The third electron miniband of a GaAs/AlGaAs superlattice with six layers in 23.2 nm

At zero in-plane momentum, an electron's envelope u(z) has H = −(d/dz) p (d/dz) + V, with p = (38.1/m) meV nm² for a relative mass m. These model layers repeat without end:

layer | material | d (nm) | V (meV) | m
1 | Al0.3Ga0.7As | 3 | 250 | 0.092
2 | GaAs | 5 | 0 | 0.067
3 | Al0.3Ga0.7As | 1 | 250 | 0.092
4 | GaAs | 7 | 0 | 0.067
5 | Al0.3Ga0.7As | 1.2 | 250 | 0.092
6 | GaAs | 6 | 0 | 0.067

Enclose miniband 3 for all Bloch vectors, in meV.

All bounds are rounded outwards (lower ones down, upper ones up). Widths, gaps and percentages come from the printed bounds.

A free (Neumann) cut lets u jump, so it can only lower the levels. A hard (Dirichlet) one forces u = 0, and can only raise them. Neither leaves any dependence on the Bloch vector. Cutting all six interfaces leaves boxes with levels V + p(jπ/d)², from j = 0 if free and j = 1 if hard. Here p ≈ 414.13, 568.66, 414.13, 568.66, 414.13, 568.66 and pπ²/d² ≈ 454.14, 224.50, 4087.3, 114.54, 2838.4, 155.90. Rounded outwards, the free levels start 0, 0, 0, 114 and the hard ones 115, 156, 225, 459.

Cutting through the middles of layers 1, 3 and 5 leaves three wells.

between layers | lowest free levels ≥ | lowest hard levels ≤
1 and 3 | 48.6, 235.6 | 111.9, 452.7
3 and 5 | 26.5, 144.6 | 79.3, 318.8
5 and 1 | 42.0, 191.5 | 83.5, 337.3

Sorted, these put miniband 3 in [48.6, 111.9] and miniband 4 above 144.6, which proves a gap between them.

Each level is certified by a count. A layer's solution with end values u and w gives ⟨H − E⟩ = a(u² + w²) − 2buw, where q = √(|E − V|/p), a = pq cot qd and b = pq/sin qd (hyperbolic if E < V). Adding these forms gives an exact Schur complement, a cyclic matrix in which neighbouring interfaces couple by −b (the last by +b if u is antiperiodic). So the levels below E number Σ ⌊qd/π⌋, over layers with E > V, plus that matrix's negative pivots (Wittrick–Williams).

By Floquet theory the bottom of miniband 3 is the third periodic level. At E = 82.8, with p and q unrounded in the later columns:

layer | E − V | q | qd | a | b
1 | −167.2 | 0.6354 | 1.906 | 275.03 | 80.00
2 | 82.8 | 0.3816 | 1.908 | −76.06 | 229.93
3 | −167.2 | 0.6354 | 0.635 | 468.42 | 387.52
4 | 82.8 | 0.3816 | 2.671 | −426.64 | 478.65
5 | −167.2 | 0.6354 | 0.762 | 409.53 | 313.81
6 | 82.8 | 0.3816 | 2.290 | −189.82 | 288.30

From the interface before layer 1, the diagonal is 85.21, 198.97, 392.36, 41.78, −17.11, 219.71 and the corner entry −288.30. These rounded entries have pivots 85.2, 124, −34.5, 4398, −69.2, 30.9, of the same signs as the exact ones, so the count is 0 + 2 = 2 and the bottom is above 82.8.

The top of miniband 3 is the third antiperiodic level. At E = 92.5:

layer | E − V | q | qd | a | b
1 | −157.5 | 0.6167 | 1.850 | 268.339 | 82.343
2 | 92.5 | 0.4033 | 2.017 | −109.598 | 254.190
3 | −157.5 | 0.6167 | 0.617 | 465.346 | 389.000
4 | 92.5 | 0.4033 | 2.823 | −695.858 | 732.680
5 | −157.5 | 0.6167 | 0.740 | 405.922 | 315.511
6 | 92.5 | 0.4033 | 2.420 | −260.602 | 347.152

From the interface before layer 1, the diagonal is 7.737, 158.741, 355.748, −230.512, −289.936, 145.320 and the corner entry 347.152. These rounded entries have pivots 7.7, −718, 446, −570, 652, −0.43, of the same signs as the exact ones, so the count is 0 + 3 = 3 and the top is below 92.5.

Bisecting on the same count gives the levels for each choice of cut:

cut at | bottom ≥ | top ≤ | excess over the last row's width | time
every interface | 0 | 225 | 2227% | –
every barrier | 48.6 | 111.9 | 555% | 0.4 s
middle of layer 1 only | 81.5 | 93.5 | 24% | 93 ms on average
middle of layer 2 only | 77.0 | 176.1 | 925% | –
middle of layer 3 only | 64.9 | 102.4 | 288% | –
middle of layer 4 only | 75 | 178 | 965% | –
middle of layer 5 only | 77.5 | 93.0 | 60% | –
middle of layer 6 only | 64 | 178 | 1079% | –
no cut | 82.83 | 92.50 | – | 87 ms

The free cut in layer 3 loses about 18 at the bottom. Adding γu² just after it and subtracting γu² just before it changes nothing in the uncut crystal, but makes the bound 78.05 at γ = −310, 82.83 at γ = −630 and 80.19 at γ = −1300 meV nm. These γ are chosen from the uncut crystal's edge state, as about half, once and twice its p(du/dz)/u ≈ −629 there.

With no cut, the bottom is also at most 82.84 and the top at least 92.49, so the width lies in [9.65, 9.67]. Miniband 2 ends in [64.92, 64.93], so the gap below lies in [17.90, 17.92]. Miniband 4 starts in [180.84, 180.85], so the gap above lies in [88.34, 88.36].